Lowest subband of a rectangular wire with 450 meV barriers

In this cross-section the outer rectangles reach to infinity. The inner column is 6 nm wide, and the inner row is 6 nm high.

 1   2   3
 4  [5]  6
 7   8   9

Brackets mark the well material, with V = 0 and effective mass m = 0.025. Elsewhere V = 450 meV and m = 0.067. Bound the lowest level E of −∇·c∇ + V in the plane, where c = (38.1/m) meV·nm². Then bound the probabilities of some well-occupied rectangles.

Bounds, including those on probabilities, are rounded outwards (lower ones down, upper ones up). Gaps and the probabilities' ranges come from the printed bounds.

In meV and nm, c = 1524 in the well and 568.7 outside. Motion along any one column or row costs at least that line's one-dimensional lowest level ε.

line | well widths | ε ≥
column 1, 4, 7 | no well | 450
column 2, 5, 8 | 6 nm | 112.2
column 3, 6, 9 | no well | 450
row 1, 2, 3 | no well | 450
row 4, 5, 6 | 6 nm | 112.2
row 7, 8, 9 | no well | 450

With ε as the potential along the other axis, and the smaller c throughout, the adiabatic bound is E ≥ 186.3 by columns and 186.3 by rows. Hard walls around a 6×6 nm rectangle give E ≤ 1524×π²/18 ≤ 835.7, too high to show binding.

Hersch's method gives each shared border its own number p, and adds p∫ψ² over that border to the energy on one side and −p∫ψ² on the other, which changes nothing in total. Each rectangle then separates into intervals with these Robin coefficients at their ends (c∂ψ/∂n + pψ = 0), and E is at least the lowest rectangle's level. The table gives each interval's two coefficients and its ground state, with rounded constants and coordinates measured within the rectangle, and adds up the exact levels, each rounded down.

rectangle | x ends: ground state | y ends: ground state | level ≥
1 | (open, −259): exp(0.455x) | (−259, open): exp(−0.455y) | 450 − 118.0 − 118.0 = 214.0
2 | (259, 259): cos(0.320x − 0.96) | (−409, open): exp(−0.719y) | 450 + 58.0 − 294.2 = 213.8
3 | (−259, open): exp(−0.455x) | (−259, open): exp(−0.455y) | 450 − 118.0 − 118.0 = 214.0
4 | (open, −409): exp(0.719x) | (259, 259): cos(0.320y − 0.96) | 450 − 294.2 + 58.0 = 213.8
5 | (409, 409): cos(0.264x − 0.79) | (409, 409): cos(0.264y − 0.79) | 106.4 + 106.4 = 212.8
6 | (−409, open): exp(−0.719x) | (259, 259): cos(0.320y − 0.96) | 450 − 294.2 + 58.0 = 213.8
7 | (open, −259): exp(0.455x) | (open, −259): exp(0.455y) | 450 − 118.0 − 118.0 = 214.0
8 | (259, 259): cos(0.320x − 0.96) | (open, −409): exp(0.719y) | 450 + 58.0 − 294.2 = 213.8
9 | (−259, open): exp(−0.455x) | (open, −259): exp(0.455y) | 450 − 118.0 − 118.0 = 214.0

Hence E ≥ 212.8, set by rectangle 5. Subdividing tightens this. Each row below uses the optimal p on its grid for the lower bound, and Rayleigh–Ritz with piecewise biquadratic functions for the upper one. Those end in exponential tails.

parts per inner side | per open side | numbers p | lower | upper | gap/upper | time
1 | 1 | 12 | 213.1 | 215.1 | 0.93% | 7 ms
2 | 2 | 60 | 213.3 | 214.5 | 0.56% | 10 ms
4 | 4 | 264 | 213.66 | 214.09 | 0.20% | 40 ms
8 | 8 | 1104 | 213.82 | 213.96 | 0.065% | 0.1 s
16 | 17 | 4900 | 213.892 | 213.938 | 0.022% | 0.6 s

Against 213.938, the adiabatic 186.3 is 13% too low, Hersch's 212.8 is 0.53% too low, and the hard-wall value is 3.91 times as high.

Add a potential ±v where the ground state has probability P. As a trial state it gives E(±v) ≤ E ± vP, so with E ≤ 213.938, Hersch's lower bounds on E(+v) and E(−v) confine P.

place | v | E(+v) ≥ | E(−v) ≥ | proved range of P | best trial state
5 | 5 | 217.661 | 209.977 | 74.4% to 79.3% | 76.8%
2 | 5 | 214.091 | 213.553 | 3.0% to 7.7% | 5.4%
the barrier | 5 | 214.977 | 212.661 | 20.7% to 25.6% | 23.2%